Local energies for a lattice exciton on an open chain of three sites

The bonds ⟨ij⟩ are 1–2, 2–3. An electron hops with amplitude −t and a hole with −t′. They have energy U on the same site and V on bonded sites. Enclose the lowest eigenvalue E₀ for
  (a) t = 2; t′ = 3; U = −8; V = −2
  (b) t = 1; t′ = 3; U = −6; V = 0
  (c) t = 1; t′ = 2; U = −12; V = −2

Bounds are rounded outwards (lower ones down, upper ones up). Percentages come from the rounded numbers as printed.

(a) Let ψ depend on the particles' sites, in the order named. No off-diagonal element is positive, so by Perron–Frobenius some ground state is nonnegative and has every symmetry. Up to the site permutation (1 3), the amplitudes (with their weights) are ψ₁ on [1,1] (2), ψ₂ on [1,2] (2), ψ₃ on [1,3] (2), ψ₄ on [2,1] (2), ψ₅ on [2,2] (1). The weight w counts the configurations that share an amplitude. H is symmetric for the squared norm Σ wψ², and ⟨H⟩ = Σ wψ(Hψ)/Σ wψ². On the amplitudes, H acts as
  (Hψ)₁ = −8ψ₁ − 3ψ₂ − 2ψ₄
  (Hψ)₂ = −3ψ₁ − 2ψ₂ − 3ψ₃ − 2ψ₅
  (Hψ)₃ = −3ψ₂ − 2ψ₄
  (Hψ)₄ = −2ψ₁ − 2ψ₃ − 2ψ₄ − 3ψ₅
  (Hψ)₅ = −4ψ₂ − 6ψ₄ − 8ψ₅
The row sums are −13, −10, −5, −9, −18, so E₀ ≥ −18 (Gershgorin).

For any positive ψ, the lowest level is a weighted average of the entry-by-entry ratios Hψ/ψ, as the overlap of ψ with that nonnegative ground state shows. So the least ratio is a lower bound (Barta), while ⟨H⟩ is an upper bound. ψ = (1, 1, 1, 1, 2) gives Hψ = (−13, −12, −5, −12, −26), with ratios −13, −12, −5, −12, −13. The least gives E₀ ≥ −13, and ⟨H⟩ = (−26 − 24 − 10 − 24 − 52)/(2 + 2 + 2 + 2 + 4) = −34/3 ≤ −11.3333.

ψ = (10, 8, 4, 9, 20) gives Hψ = (−122, −98, −42, −106, −246), with ratios of about −12.2, −12.25, −10.5, −11.78, −12.3. The least gives E₀ ≥ −123/10 = −12.3, and ⟨H⟩ = (−2440 − 1568 − 336 − 1908 − 4920)/(200 + 128 + 32 + 162 + 400) = −5586/461 ≤ −12.1171.

ψ = (44, 35, 15, 38, 89) gives Hψ = (−533, −425, −181, −461, −1080), with ratios of about −12.11, −12.14, −12.07, −12.13, −12.13. The least gives E₀ ≥ −85/7 ≥ −12.1429, and ⟨H⟩ = (−46904 − 29750 − 5430 − 35036 − 96120)/(3872 + 2450 + 450 + 2888 + 7921) ≤ −12.1290.

Hence −12.1429 ≤ E₀ ≤ −12.1290, a gap of 0.34% of the trial energy's depth below the best unsymmetrized configuration (at −8). Numerically (uncertified) E₀ ≈ −12.12903, so the lower bound has over 99% of the slack.

(b) Now
  (Hψ)₁ = −6ψ₁ − 3ψ₂ − ψ₄
  (Hψ)₂ = −3ψ₁ − 3ψ₃ − ψ₅
  (Hψ)₃ = −3ψ₂ − ψ₄
  (Hψ)₄ = −ψ₁ − ψ₃ − 3ψ₅
  (Hψ)₅ = −2ψ₂ − 6ψ₄ − 6ψ₅
The row sums are −10, −7, −4, −5, −14, so E₀ ≥ −14.

ψ = (3, 2, 1, 2, 5) gives Hψ = (−26, −17, −8, −19, −46), with ratios of about −8.67, −8.5, −8, −9.5, −9.2. The least gives E₀ ≥ −19/2 = −9.5, and ⟨H⟩ = (−156 − 68 − 16 − 76 − 230)/(18 + 8 + 2 + 8 + 25) = −546/61 ≤ −8.9508.

ψ = (6, 4, 2, 5, 12) gives Hψ = (−53, −36, −17, −44, −110), with ratios of about −8.83, −9, −8.5, −8.8, −9.17. The least gives E₀ ≥ −55/6 ≥ −9.1667, and ⟨H⟩ = (−636 − 288 − 68 − 440 − 1320)/(72 + 32 + 8 + 50 + 144) = −1376/153 ≤ −8.9934.

ψ = (33, 23, 11, 30, 75) gives Hψ = (−297, −207, −99, −269, −676), with ratios of about −9, −9, −9, −8.97, −9.01. The least gives E₀ ≥ −676/75 ≥ −9.0134, and ⟨H⟩ = (−19602 − 9522 − 2178 − 16140 − 50700)/(2178 + 1058 + 242 + 1800 + 5625) ≤ −9.0013.

Hence −9.0134 ≤ E₀ ≤ −9.0013, a gap of 0.40% of the trial energy's depth below the best unsymmetrized configuration (at −6). Numerically E₀ ≈ −9.0014, so the lower bound has over 99% of the slack.

(c) Now
  (Hψ)₁ = −12ψ₁ − 2ψ₂ − ψ₄
  (Hψ)₂ = −2ψ₁ − 2ψ₂ − 2ψ₃ − ψ₅
  (Hψ)₃ = −2ψ₂ − ψ₄
  (Hψ)₄ = −ψ₁ − ψ₃ − 2ψ₄ − 2ψ₅
  (Hψ)₅ = −2ψ₂ − 4ψ₄ − 12ψ₅
The row sums are −15, −7, −3, −6, −18, so E₀ ≥ −18.

ψ = (2, 1, 1, 1, 4) gives Hψ = (−27, −12, −3, −13, −54), with ratios −13.5, −12, −3, −13, −13.5. The least gives E₀ ≥ −27/2 = −13.5, and ⟨H⟩ = (−108 − 24 − 6 − 26 − 216)/(8 + 2 + 2 + 2 + 16) = −38/3 ≤ −12.6666.

ψ = (8, 3, 1, 4, 16) gives Hψ = (−106, −40, −10, −49, −214), with ratios of about −13.25, −13.33, −10, −12.25, −13.375. The least gives E₀ ≥ −107/8 = −13.375, and ⟨H⟩ = (−1696 − 240 − 20 − 392 − 3424)/(128 + 18 + 2 + 32 + 256) = −1443/109 ≤ −13.2385.

ψ = (31, 12, 3, 15, 67) gives Hψ = (−411, −159, −39, −198, −888), with ratios of about −13.26, −13.25, −13, −13.2, −13.25. The least gives E₀ ≥ −411/31 ≥ −13.2581, and ⟨H⟩ = (−25482 − 3816 − 234 − 5940 − 59496)/(1922 + 288 + 18 + 450 + 4489) ≤ −13.2507.

Hence −13.2581 ≤ E₀ ≤ −13.2507, a gap of 0.59% of the trial energy's depth below the best unsymmetrized configuration (at −12). Numerically E₀ ≈ −13.25077, so the lower bound has over 99% of the slack.